Choosing N-representability conditions beyond P, Q and G: two N–S π bonds and two lone pairs of NS⁺ at 1.80 Å

NS⁺, with its nuclei 1.80 Å apart along z. We keep 8 electrons in 6 atom-centred combinations of RHF/cc-pVDZ orbitals, and freeze the other 14. They are 1 = s(N), 2 = s(S), 3 = px(N), 4 = px(S), 5 = py(N), 6 = py(S).

H = Σ h_pq E_pq + ½ Σ (pq|rs)(E_pq E_rs − δ_qr E_ps), where E_pq = a_p†a_q + b_p†b_q, and a and b annihilate up and down electrons. Our bounds are for this finite model, defined by these rounded integrals, with h_pq = h_qp, (pq|rs) = (qp|rs) = (rs|pq) and all others zero. All energies are in millihartree.
h11 = −3937, h22 = −3622, h33 = −3624, h44 = −3192, h55 = −3624, h66 = −3192, h12 = 22, h34 = −43, h56 = −43
(11|11) = 774, (11|22) = 222, (11|33) = 680, (11|44) = 245, (11|55) = 680, (11|66) = 245, (22|22) = 570, (22|33) = 245, (22|44) = 484, (22|55) = 245, (22|66) = 484, (33|33) = 720, (33|44) = 274, (33|55) = 647, (33|66) = 269, (44|44) = 489, (44|55) = 269, (44|66) = 435, (55|55) = 720, (55|66) = 274, (66|66) = 489
(12|12) = 1, (13|13) = 124, (14|14) = 1, (15|15) = 124, (16|16) = 1, (23|23) = 1, (24|24) = 99, (25|25) = 1, (26|26) = 99, (34|34) = 3, (35|35) = 36, (36|36) = 1, (45|45) = 1, (46|46) = 27, (56|56) = 3
(11|12) = −2, (11|34) = −16, (11|56) = −16, (22|34) = −5, (22|56) = −5, (33|12) = −8, (33|34) = −10, (33|56) = −8, (44|12) = −5, (44|34) = 1, (44|56) = 1, (55|12) = −8, (55|34) = −8, (55|56) = −10, (66|12) = −5, (66|34) = 1, (66|56) = 1
(12|34) = −1, (12|56) = −1, (13|14) = −8, (13|23) = −3, (13|24) = 9, (14|24) = −3, (15|16) = −8, (15|25) = −3, (15|26) = 9, (16|26) = −3, (23|24) = −5, (25|26) = −5, (34|56) = 2, (35|36) = −1, (35|45) = −1, (35|46) = 2, (36|45) = 1

How cheaply can we bound the energy E of the lowest singlet to within 5? The variational 2-RDM (two-electron reduced density matrix) lower bound, or bootstrap, is a semidefinite program. Its unknowns are the one- and two-body moments (expectation values), and it minimizes ⟨H⟩ under conditions that the true state meets. The moments that it finds, the minimizer, need not be those of any state. They can be taken real, and averaged over spin rotations and the changes of orbitals' signs that leave H unchanged. We start with the sum rules ⟨N⟩ = 8, ⟨E_pq N⟩ = 8⟨E_pq⟩ and ⟨S²⟩ = 0, and with ⟨O†O⟩ ≥ 0 for every O that removes two electrons (the P condition), adds two (Q) or moves one (G). At each step we try further conditions, going on to larger ones, up to a limit, if none gains much. We shortlist them by their results, and from that list keep the cheapest that meets the target, or else the cheapest that gains at least three quarters as much as the best.

For orbital 1, say, α1 = a1†a1, β1 = b1†b1, α1′ = 1 − α1, n1 = E11, m1 = 2 − n1, q1 = n1 − 1, S1 is its spin, and z1 and s1 project on zero and single occupation. A configuration lists the number of electrons in each orbital. The upper bound comes from a truncated configuration-interaction (CI) trial state, here CI in the configurations 221111, 220211, 221102, 220220, 222002, 221120, 222011, 220202, 022211, 021122, 022220 and 022022, at −18407.92. Its main configurations, with their weights rounded down, are 221111 50.3%, 220211 18.1%, 221102 18.1%, 220220 3.8%, 222002 3.8%, 221120 1.9%. We build several such states with the help of full CI, which is affordable here, and pick one with a small error. Full CI also guides the search, by showing how much is left to gain. Numbers are computed in floating point unless they are called proved. Proved bounds are rounded outwards. Unproved energies and gains can be off by 1 in their last digit, as we round them so that they add up. Working uses the printed numbers, an expectation value given without working uses the unrounded moments, and a 0 may be a small number rounded.

Step 1. P, Q and G give −18425.84, which leaves a gap of 17.92. We show a few of the moments, rounded, in units of 10⁻⁴. We mostly pick ones that differ a lot from the trial state's, or that a test below depends on.
moment | meaning | trial state | minimizer
z1 | s(N) empty | 79 | 124
q3q6 | excess electrons in px(N) times excess electrons in py(S) | 686 | 1008
q4q5 | excess electrons in px(S) times excess electrons in py(N) | 686 | 1008
S1·S4 | spin correlation of s(N) and px(S) | 0 | −19
S1·S5 | spin correlation of s(N) and py(N) | 0 | 18
E31² | a pair from s(N) to px(N) | −592 | −733
E51² | a pair from s(N) to py(N) | −592 | −733
Against the trial state, the minimizer changes the terms of H that move no electrons by −18.1. Among the others, it saves most on moving a pair from s(N) to px(N) (−1.7), then a pair from s(N) to py(N) (−1.7), then a pair from s(S) to px(S) (−1.0).

To find the numbered tests, we scan thousands of simple inequalities at the minimizer, and pick a few that it breaks, favouring short ones with a large estimated gain. For contrast, we sometimes add one that it meets.

(1) The spin of s(N) can't pair fully with px(S) and py(S) at once. They have spin j ≤ 1, and its product with a spin ½ is at least −(j + 1)/2. So S1·(S4 + S6) ≥ −s1.
⟨s1 + S1·S4 + S1·S6⟩ = 5 + (−19) + (−19) = −33, which is impossible. The trial state gives 0.

(2) X = β1′ + β5 − α1′ takes integer values, so X(X − 1) ≥ 0.
⟨½X(X − 1)⟩ = ⟨α1′ − α1′β1′ − α1′β5 + β1′β5⟩ = 126 − 124 − 114 + 102 = −10, which is impossible. The trial state gives 0.

(3) W = 3 S1·S4 + 2 S1·S6 vanishes unless s(N) has an unpaired electron. If only orbital 4 has one too, W ≥ −9/4, and if only 6 has, W ≥ −3/2. If both have, W is 5/4 in the quartet and −5/4 ± ½√7 in the doublets. So, rounding down, W ≥ −(21/8) s1.
⟨(21/8) s1 + 3 S1·S4 + 2 S1·S6⟩ = (21/8)(5) + 3(−19) + 2(−19) ≈ −82, which is impossible. The trial state gives 0.

Erdahl's T1 condition is ⟨O†O + OO†⟩ ≥ 0 for any sum O of products of three annihilators. The three-body terms cancel. T2 is like T1, but for products of a creator followed by two annihilators. Braces limit O to some orbitals. Three sets in braces give the orbitals for each of O's three factors. Doublet or quartet limits O to that spin. We can ask that a few orbitals have a positive reduced density matrix, with only the electron numbers and spins that the other orbitals can complete. Its higher moments are new unknowns, shared with any other condition on those orbitals.
A condition's cost is its number of Lagrange multipliers: one for an equation or inequality, and r(r + 1)/2 for each spin block with r rows, which makes 2034 for P, Q and G. Its least eigenvalue is that of its matrix at the current minimizer, in the moments' units, with a row for each distinct product of operators. Its gain is the rise in the bound when we add it and solve again. A density matrix has a row for each allowed state. Higher moments are chosen to make the least eigenvalue as large as possible, even where kept conditions share them.
To search for good orbitals for a type of condition, we estimate the gains of many choices, solve with up to three of the most promising, and list the best. Other candidates may just take the orbitals of a numbered test. In all we solve with 25 conditions, and list 12. From a long list like this one we also drop some at random, but never the best of all.
condition | cost | least eigenvalue | gain
(1) alone | 1 | – | 0.46
(3) alone | 1 | – | 0.36
(2) alone | 1 | – | 0.08
density matrix of {1,5} | 15 | −8.1 | 0.13
T2 on {5,6}†{3,4}{3,4} | 39 | −148 | 1.21
quartet T2 on {1,4,6} | 45 | −9.7 | 0.42
(1) for every choice of orbitals | 60 | – | 0.48
density matrix of {3,4,6} | 91 | −17 | 5.59
(3) for every choice of orbitals | 120 | – | 0.47
T2 on {3,4}†{3,4}{5,6} | 172 | −160 | 1.83
T1 on {3,4,5,6} | 220 | −111 | 1.56
quartet T2 on {3,4,5,6} | 300 | −142 | 2.98
We keep the density matrix of {3,4,6}, and the gap falls to 12.33.

Step 2.
moment | meaning | trial state | minimizer
m1 | holes in s(N) | 159 | 244
m2 | holes in s(S) | 0 | 55
z1 | s(N) empty | 79 | 118
S1·S5 | spin correlation of s(N) and py(N) | 0 | 24
E31² | a pair from s(N) to px(N) | −592 | −738

(4) This tests the amplitude for moving an electron from py(N) to py(S) with the T2 operators u = b1†a1b5 and v = b1†a1b6, writing (u,v) for ⟨u†v + vu†⟩.
(u,u) = ⟨α1β1′β5 + α1′β1β5′⟩ = ⟨α1′ − α1′β1′ − α1′β5 + β1′β5⟩ = 122 − 118 − 105 + 89 = −12, which is already impossible
(v,v) = ⟨α1β1′β6 + α1′β1β6′⟩ = ⟨α1′ − α1′β1′ − α1′β6 + β1′β6⟩ = 122 − 118 − 82 + 85 = 7
(u,v) = ⟨−b6†b5α1′ + b6†b5β1′⟩ = −(−9) + (−13) = −4
For O = 6u + v, (O,O) = 36(−12) + 7 + 12(−4) = −473, which is impossible. The trial state gives 0.

(5) The spin of py(N) can couple to s(N) only while that holds one electron, and S1·S5 is −¾ in a singlet and ¼ in a triplet. So S1·S5 ≤ ¼ s1.
⟨¼ s1 − S1·S5⟩ = ¼(8) − 24 = −22, which is impossible. The trial state gives 0.

(6) The spin of s(N) can't pair fully with s(S), px(S) and py(S) at once. They have spin j ≤ 3/2. So S1·(S2 + S4 + S6) ≥ −(5/4) s1.
⟨(5/4) s1 + S1·S2 + S1·S4 + S1·S6⟩ = (5/4)(8) + (−2) + (−28) + (−4) = −24, which is impossible. The trial state gives 0.

T2′ extends T2 by letting each of its two squares add its own single annihilators, on any of the same orbitals, to O.
We solve with 14 conditions, and list 9.
condition | cost | least eigenvalue | gain
(6) alone | 1 | – | 0.42
(4) alone | 1 | – | 0.31
T2 on {1}†{1}{5,6} | 13 | −31 | 0.39
density matrix of {1,5} | 15 | −11 | 0.35
T2′ on {1,5} | 81 | −29 | 0.33
density matrix of {4,5,6} | 91 | −15 | 5.18
quartet T2 on {3,5,6}†{3,5,6}{4,5,6} | 171 | −137 | 1.16
T1 on {3,4,5,6} | 220 | −107 | 0.51
density matrices of {1,3,5}, {1,4,5} and {4,5,6} | 273 | −15 | 6.67
The last addition has raised the gain of the density matrix of {1,5} from 0.13 to 0.35. We keep the density matrix of {4,5,6}, and the gap falls to 7.15.

Step 3. The unit is now 10⁻⁵.
moment | meaning | trial state | minimizer
m2 | holes in s(S) | 0 | 1683
z1 | s(N) empty | 795 | 1129
m2q4 | holes in s(S) times excess electrons in px(S) | 0 | 1679
S1·S2 | spin correlation of s(N) and s(S) | 0 | −114
E42² | a pair from s(S) to px(S) | 0 | −2041

(7) An orbital that is empty or doubly occupied acts as a spin ½ (Anderson's pseudospin), which adding a pair flips. W = ¼[(n1 − 1)(n2 − 1) + (E12² + E21²)] is a product of the pseudospins of s(N) and s(S). It is ¼ or −¾ if neither is singly occupied, and otherwise 0. So W ≤ ¼(1 − s2).
⟨¼(1 − s2) − W⟩ = ⟨¼ m1 + ½ z2 − ¼ m1m2 − ½ E21²⟩ = ¼(2353) + ½(354) − ¼(172) − ½(995) ≈ 225, so it holds. The trial state gives 397.

(8) X = α1′ + α2′ − β1′ takes integer values, so X(X − 1) ≥ 0.
⟨½X(X − 1)⟩ = ⟨β1′ − α1′β1′ + α1′α2′ − β1′α2′⟩ = 1177 − 1129 + 5 − 81 = −28, which is impossible. The trial state gives 0.

We solve with 12 conditions, and list 9.
condition | cost | least eigenvalue | gain
(7) alone | 1 | – | 0.00
(8) alone | 1 | – | 0.03
density matrix of {1,2} | 15 | −11 | 0.08
density matrix of {1,2,3} | 91 | −10 | 0.18
quartet T2 on {3,5,6}†{3,5,6}{4,5,6} | 171 | −475 | 0.25
T2 on {1,2,4}†{1}{2,3,4} | 216 | −270 | 0.26
density matrices of {1,3,5}, {1,4,5} and {4,5,6} | 273 | −20 | 1.49
density matrices of {1,2,3}, {1,2,4} and {1,2,5} | 273 | −10 | 0.38
T1 on {3,5}{1,3,5}{1,4,5,6} | 328 | −191 | 0.03
We keep the density matrices of {1,3,5}, {1,4,5} and {4,5,6}, and the gap falls to 5.66.

Step 4. The unit is now 10⁻⁴.
moment | meaning | trial state | minimizer
m2 | holes in s(S) | 0 | 85
s3 | px(N) singly occupied | 7078 | 6905
z1 | s(N) empty | 79 | 94
E43 | an electron from px(N) to px(S) | 7728 | 7859
E21m1 | an electron from s(N) to s(S), times holes in s(N) | 0 | 46
Against the trial state, the minimizer changes the terms of H that move no electrons by +8.1. Among the others, it saves most on moving an electron from px(N) to px(S) (−2.4), then an electron from py(N) to py(S) (−2.4), then a pair from s(S) to px(S) (−1.9).

(9) This tests the amplitude for moving two electrons from s(S) and py(N) to s(N) and py(S) with the T2 operators u = b1†a1b5, v = b2†a1b5, w = b2†a1b6 and x = a6†a1a2.
(u,u) = ⟨α1β1′β5 + α1′β1β5′⟩ = ⟨α1′ − α1′β1′ − α1′β5 + β1′β5⟩ = 7
(v,v) = ⟨α1β2′β5 + α1′β2β5′⟩ = ⟨α1′ − α1′β2′ − α1′β5 + β2′β5⟩ = 32
(w,w) = ⟨α1β2′β6 + α1′β2β6′⟩ = ⟨α1′ − α1′β2′ − α1′β6 + β2′β6⟩ = 70
(x,x) = ⟨α1α2α6′ + α1′α2′α6⟩ = ⟨1 − α1′ − α2′ − α6 + α1′α2′ + α1′α6 + α2′α6⟩ = 4101
(u,v) = ⟨b2†b1α1′ − b2†b1β5⟩ = 5
(u,w) = ⟨−b1†b6†b5b2⟩ = −20
(u,x) = ⟨a6†b5†b1a2⟩ = −104
(v,w) = ⟨−b6†b5α1′ + b6†b5β2′⟩ = 2
(v,x) = ⟨a6†b5†b2a2⟩ = 211
(w,x) = ⟨a6†b6†b2a2⟩ = −96
For O = 19u − 8v + 6w + x, (O,O) = 361(7) + 64(32) + 36(70) + 4101 − 304(5) + 228(−20) + 38(−104) − 96(2) − 16(211) + 12(−96) = −3556, which is impossible. The trial state gives 7027.

We solve with 23 conditions, and list 11.
condition | cost | least eigenvalue | gain
(9) with any coefficients | 10 | −7.4 | 0.05
quartet T2 on {3,4,5,6}†{3,5}{4,5} | 78 | −33 | 0.17
T2′ on {1,2} | 81 | −0.53 | 0.00
density matrix of {3,5,6} | 91 | −6.9 | 0.47
T2 on {1,2,6}†{1}{2,5,6} | 216 | −13 | 0.08
T1 on {3,4,5,6} | 220 | −24 | 0.04
T2 on {3,4,5}†{3,5}{3,5,6} | 345 | −32 | 0.08
density matrices of {1,2,6}, {1,5,6}, {3,4,5} and {3,5,6} | 364 | −7.0 | 0.88
density matrix of {3,4,5,6} | 507 | −6.9 | 1.40
T1 on {1,3,4,5,6} | 875 | −56 | 0.16
T2′ on {3,4,5,6}†{3,5}{3,4,5} | 898 | −65 | 0.20
We keep the density matrices of {1,2,6}, {1,5,6}, {3,4,5} and {3,5,6}, and the gap falls to 4.78.

These four additions cost 819, and meet the target. Leaving out each addition in turn would lose 1.78, 0.00, 1.48 and 0.88. So the density matrix of {4,5,6}, the costliest that the target can spare, could now be dropped, which would save 91 and leave a gap of 4.78. For comparison, P, Q and G would leave 15.47 with all of T1 at a cost of 2695, or 9.33 with all of T2′ at a cost of 30201.

For the conditions that we kept, the Lagrange multipliers write H as a constant plus terms with nonnegative expectation values (a sum-of-squares certificate, too long to print). Rounding them and the trial state, checking in exact arithmetic and rounding the result outwards proves −18412.71 ≤ E ≤ −18407.92.
Evaluating the certificate in the trial state shows where the remaining gap is, rounded so as to add up: 0.10 in P, 2.47 in Q, 0.32 in G, 0.51 in the density matrix of {3,4,6}, 0.23 in the density matrix of {4,5,6}, 0.58 in the density matrices of {1,3,5}, {1,4,5} and {4,5,6} and 0.57 in the density matrices of {1,2,6}, {1,5,6}, {3,4,5} and {3,5,6}. Full CI gives −18411.05, so 3.13 of the gap is the trial state's own error.